Certifying the spin gap of a C₁₂H₁₀ hydrocarbon with one pentagon and one hexagon in the Hubbard model

The molecule is C₁₂H₁₀, with the SMILES C=CC=C1C=C2C=CC=CC2=C1. Its 12 carbons, numbered in that order, have one π orbital each, and the 13 bonds are 1–2–…–12, 4–12 and 6–11. The Hamiltonian is H = −Σ tᵢⱼhᵢⱼ + U Σ nᵢ↑nᵢ↓, where hᵢⱼ = Σσ (c†ᵢσ cⱼσ + h.c.) hops along a bond. The hopping tᵢⱼ is 1.1 on 1–2, 3–4, 5–6, 7–8, 9–10 and 11–12, and 0.9 on the other bonds, with U = 1.5.

For 12 π electrons in this finite lattice model, E(S) is the lowest energy with total spin S. Which spin lies lowest, and by how much?

Bounds are rounded outwards (lower ones down, upper ones up). Gaps and percentages come from the rounded numbers.

The Hückel levels are −2.330, −1.771, −1.368, −1.249, −0.805, −0.415, 0.184, 0.960, 1.315, 1.351, 1.978 and 2.149, so 12 free electrons close a shell below a gap of 0.599. Atom by atom, the frontier orbitals are (0, 0, 0, 0, 0.51, 0.19, −0.34, −0.29, 0.29, 0.34, −0.19, −0.51) at −0.415 and (0.48, −0.08, −0.57, 0.16, 0.33, −0.19, −0.18, 0.18, 0.18, −0.18, −0.19, 0.33) at 0.184. The odd ring on atoms 4, 5, 6, 11 and 12 puts the graph outside Lieb's theorem. The table has the first four of the seven possible spins.

S | multiplets | free electrons | E(S) ≤ (Lanczos vector)
0 | 226,512 | −15.88 | −11.845
1 | 382,239 | −15.28 | −11.403
2 | 196,625 | −13.51 | −9.943
3 | 44,044 | −10.95 | −7.988

The trial states suggest Δ = E(1) − E(0) ≈ 0.442, but a positive lower bound on Δ needs a lower bound on E(1) above −11.845. We minimize ⟨H⟩ over moments for which ⟨A†B⟩ is a positive semidefinite matrix, and verify the dual solution in interval arithmetic. The sector enters as ⟨A†Z⟩ = 0 for Z = Σnᵢ − 12 and the total Sᶻ − S and S⁺, which annihilate a multiplet's top state. Moments are averaged over the symmetry (5↔12, 6↔11, 7↔10, 8↔9). Rung 0 draws A and B from 1, cᵢσ, nᵢ, nᵢ↑nᵢ↓, cᵢ↑cᵢ↓ and the spins Sᵢ, and each later rung adds a family, all together with adjoints, spin-rotated images and i ↔ j.

rung | added | moments | seconds | E(0) ≥ | E(1) ≥ | Δ ≥ | Δ ≤
0 | – | 278 and 506 | 0.4 | −15.705 | −15.219 | −3.374 | 4.302
1 | nᵢ↓cᵢ↑ on the 12 atoms | 388 and 726 | 0.9 | −12.226 | −11.764 | 0.081 | 0.823
2 | Sᶻᵢcⱼ↑ + S⁻ᵢcⱼ↓ on the 13 bonds | 817 and 1612 | 5.8 | −12.007 | −11.579 | 0.266 | 0.604
3 | Sᶻᵢcₖ↑ + S⁻ᵢcₖ↓ on the 17 pairs i, k two bonds apart | 1753 and 3666 | 35 | −11.926 | −11.526 | 0.319 | 0.523

Rung 1 is the first to prove Δ > 0, and the last bracket is 46% as wide as the expected gap. For the other spins, rung 1 without the condition on S⁺ gives E(S) ≥ −10.422 for all S ≥ 2. So the ground state is a singlet, and these bounds put every other spin at least 0.319 higher. The differences of each rung's two lower bounds, 0.462, 0.428 and 0.400 from rung 1 on, are only estimates. At rung 2, a rotation-invariant mixture with only ⟨S²⟩ ≥ 2 has 817 moments and gives E(1) ≥ −12.009, a loss of 0.430. Keeping Sᶻ = 1 but dropping the condition on S⁺ gives −11.579, with no loss at these digits.

Some uncertified moments at rung 3, beside the symmetry-averaged trial states', are:

moment | S = 0, optimum | S = 0, trial | S = 1, optimum | S = 1, trial
⟨Sᶻ₁⟩ | 0.000 | 0.000 | 0.134 | 0.130
⟨Sᶻ₂⟩ | 0.000 | 0.000 | −0.026 | −0.037
⟨Sᶻ₃⟩ | 0.000 | 0.000 | 0.181 | 0.198
⟨Sᶻ₄⟩ | 0.000 | 0.000 | −0.020 | −0.042
⟨Sᶻ₅⟩ | 0.000 | 0.000 | 0.212 | 0.237
⟨Sᶻ₆⟩ | 0.000 | 0.000 | 0.024 | 0.018
⟨Sᶻ₇⟩ | 0.000 | 0.000 | 0.075 | 0.071
⟨Sᶻ₈⟩ | 0.000 | 0.000 | 0.054 | 0.049
⟨h₁₂⟩ | 1.697 | 1.722 | 1.616 | 1.655
⟨h₂₃⟩ | 0.851 | 0.820 | 0.944 | 0.911
⟨h₃₄⟩ | 1.462 | 1.494 | 1.232 | 1.241
⟨h₄₅⟩ | 0.791 | 0.767 | 0.935 | 0.950
⟨h₅₆⟩ | 1.452 | 1.489 | 1.093 | 1.041
⟨h₆₇⟩ | 0.844 | 0.806 | 1.046 | 1.074
⟨h₆,₁₁⟩ | 0.729 | 0.724 | 0.924 | 0.978
⟨h₇₈⟩ | 1.578 | 1.614 | 1.348 | 1.352
electrons per orbital at −0.805 | 1.929 | 1.938 | 1.905 | 1.956
electrons per orbital at −0.415 | 1.859 | 1.932 | 1.080 | 1.009
electrons per orbital at 0.184 | 0.167 | 0.088 | 0.945 | 0.994
electrons per orbital at 0.960 | 0.043 | 0.044 | 0.062 | 0.044

For other values of U the first rungs give these lower bounds on Δ.

U | E(0) ≤ | E(1) ≤ | difference | rung 1 | rung 2
1 | −13.073 | −12.592 | 0.481 | 0.296 | 0.387
2 | −10.735 | −10.321 | 0.414 | −0.134 | 0.152
4 | −7.420 | −7.054 | 0.366 | −0.724 | −0.161
8 | −4.272 | −4.011 | 0.261 | −0.853 | −0.252
16 | −2.233 | −2.089 | 0.144 | −0.548 | −0.155